A particle in a wavy disc with the harmonics 1, 2 and 6

A hard wall follows (ρ cos t, ρ sin t), with ρ = 1 + 0.2 cos t − 0.2 cos 2t + 0.02 cos 6t. Bound the lowest eigenvalue λ of the continuum −∇² inside.

Bounds, including those on the sums u and v, are rounded outwards (lower ones down, upper ones up). Percentages come from the printed bounds.

The area is 1.0402π, so Faber–Krahn gives λ ≥ 5.559. In polar coordinates, these two sums solve −∇²ψ = k²ψ exactly, for k = 2.42 and 2.49:

u = J₀(2.42r) + 0.59 J₁(2.42r) cos θ − 0.64 J₂(2.42r) cos 2θ + 0.27 J₃(2.42r) cos 3θ − 0.81 J₄(2.42r) cos 4θ + 1.4 J₅(2.42r) cos 5θ + 0.12 J₆(2.42r) cos 6θ
v = J₀(2.49r) + 0.59 J₁(2.49r) cos θ − 0.63 J₂(2.49r) cos 2θ + 0.2 J₃(2.49r) cos 3θ − 0.64 J₄(2.49r) cos 4θ + J₅(2.49r) cos 5θ + 0.21 J₆(2.49r) cos 6θ

Along the part of the wall that symmetry doesn't repeat, with each term rounded to four decimals and left out if that gives zero:

t | r | u on the wall | v on the wall
0° | 1.020 | −0.0326 + 0.2978 − 0.2826 + 0.0569 − 0.0573 + 0.0258 + 0.0005 = 0.0085 | −0.0680 + 0.2873 − 0.2844 + 0.0448 − 0.0498 + 0.0209 + 0.0010 = −0.0482
15° | 1.020 | −0.0325 + 0.2877 − 0.2447 + 0.0402 − 0.0286 + 0.0067 = 0.0288 | −0.0679 + 0.2775 − 0.2463 + 0.0317 − 0.0249 + 0.0054 = −0.0245
30° | 1.053 | −0.0723 + 0.2476 − 0.1448 + 0.0319 − 0.0258 − 0.0006 = 0.0360 | −0.1073 + 0.2373 − 0.1454 + 0.0277 − 0.0209 − 0.0012 = −0.0098
45° | 1.141 | −0.1693 + 0.1761 − 0.0507 + 0.0828 − 0.0299 = 0.0090 | −0.2020 + 0.1650 − 0.0397 + 0.0716 − 0.0242 = −0.0293
60° | 1.220 | −0.2435 + 0.1052 + 0.1552 − 0.0812 + 0.0509 + 0.0282 + 0.0013 = 0.0161 | −0.2726 + 0.0958 + 0.1532 − 0.0631 + 0.0439 + 0.0227 + 0.0026 = −0.0175
75° | 1.225 | −0.2478 + 0.0538 + 0.2690 − 0.0578 − 0.0516 + 0.0553 = 0.0209 | −0.2766 + 0.0489 + 0.2654 − 0.0450 − 0.0444 + 0.0446 = −0.0071
90° | 1.180 | −0.2073 + 0.3079 − 0.0919 − 0.0010 = 0.0077 | −0.2384 + 0.3053 − 0.0793 − 0.0021 = −0.0145
105° | 1.121 | −0.1486 − 0.0668 + 0.2610 + 0.0490 − 0.0391 − 0.0379 = 0.0176 | −0.1819 − 0.0629 + 0.2603 + 0.0384 − 0.0338 − 0.0306 = −0.0105
120° | 1.020 | −0.0326 − 0.1489 + 0.1413 + 0.0569 + 0.0286 − 0.0129 + 0.0005 = 0.0329 | −0.0680 − 0.1437 + 0.1422 + 0.0448 + 0.0249 − 0.0105 + 0.0010 = −0.0093
135° | 0.859 | 0.1793 − 0.2380 + 0.0270 + 0.0316 + 0.0083 = 0.0082 | 0.1452 − 0.2353 + 0.0214 + 0.0276 + 0.0068 = −0.0343
150° | 0.707 | 0.3919 − 0.2955 − 0.0910 + 0.0078 + 0.0041 − 0.0001 = 0.0172 | 0.3633 − 0.2966 − 0.0934 + 0.0068 + 0.0033 − 0.0001 = −0.0167
165° | 0.634 | 0.4932 − 0.3205 − 0.1332 − 0.0124 − 0.0052 − 0.0007 = 0.0212 | 0.4681 − 0.3235 − 0.1372 − 0.0099 − 0.0046 − 0.0006 = −0.0077
180° | 0.620 | 0.5116 − 0.3292 − 0.1486 − 0.0165 − 0.0095 − 0.0025 = 0.0053 | 0.4873 − 0.3326 − 0.1531 − 0.0132 − 0.0084 − 0.0021 + 0.0001 = −0.0220

A fine grid with a bound on the second derivative proves u ≥ 0.0052 and v ≤ −0.0049 on the whole wall. As v(0) = 1, a nodal domain of v lies inside, so λ ≤ 2.49² = 6.2001. If u were negative somewhere inside, that nodal domain would have the level 2.42², and so by Faber–Krahn an area of at least 0.9874π. For r ≤ 0.25, |Jₘ(x)| ≤ (x/2)ᵐ/m! gives u ≥ J₀(0.605) − 0.210 > 0. The remaining area 0.9777π is too small. So u is positive, and by Barta λ ≥ 2.42² = 5.8564. Linear programs for the coefficients, which must leave a margin for the gaps in the grid, give:

highest order | lower | upper | gap/upper | time
0 | 3.8 | 15.1 | 75% | 0.3 s
1 | 4.15 | 8.15 | 49% | 0.5 s
2 | 5.53 | 6.40 | 14% | 0.4 s
4 | 5.72 | 6.27 | 8.8% | 0.6 s
7 | 5.96 | 6.09 | 2.1% | 0.8 s
11 | 5.996 | 6.054 | 0.96% | 1.1 s
17 | 6.008 | 6.046 | 0.63% | 1.8 s

The best lower bound, 6.008, beats Faber–Krahn by 8.1%.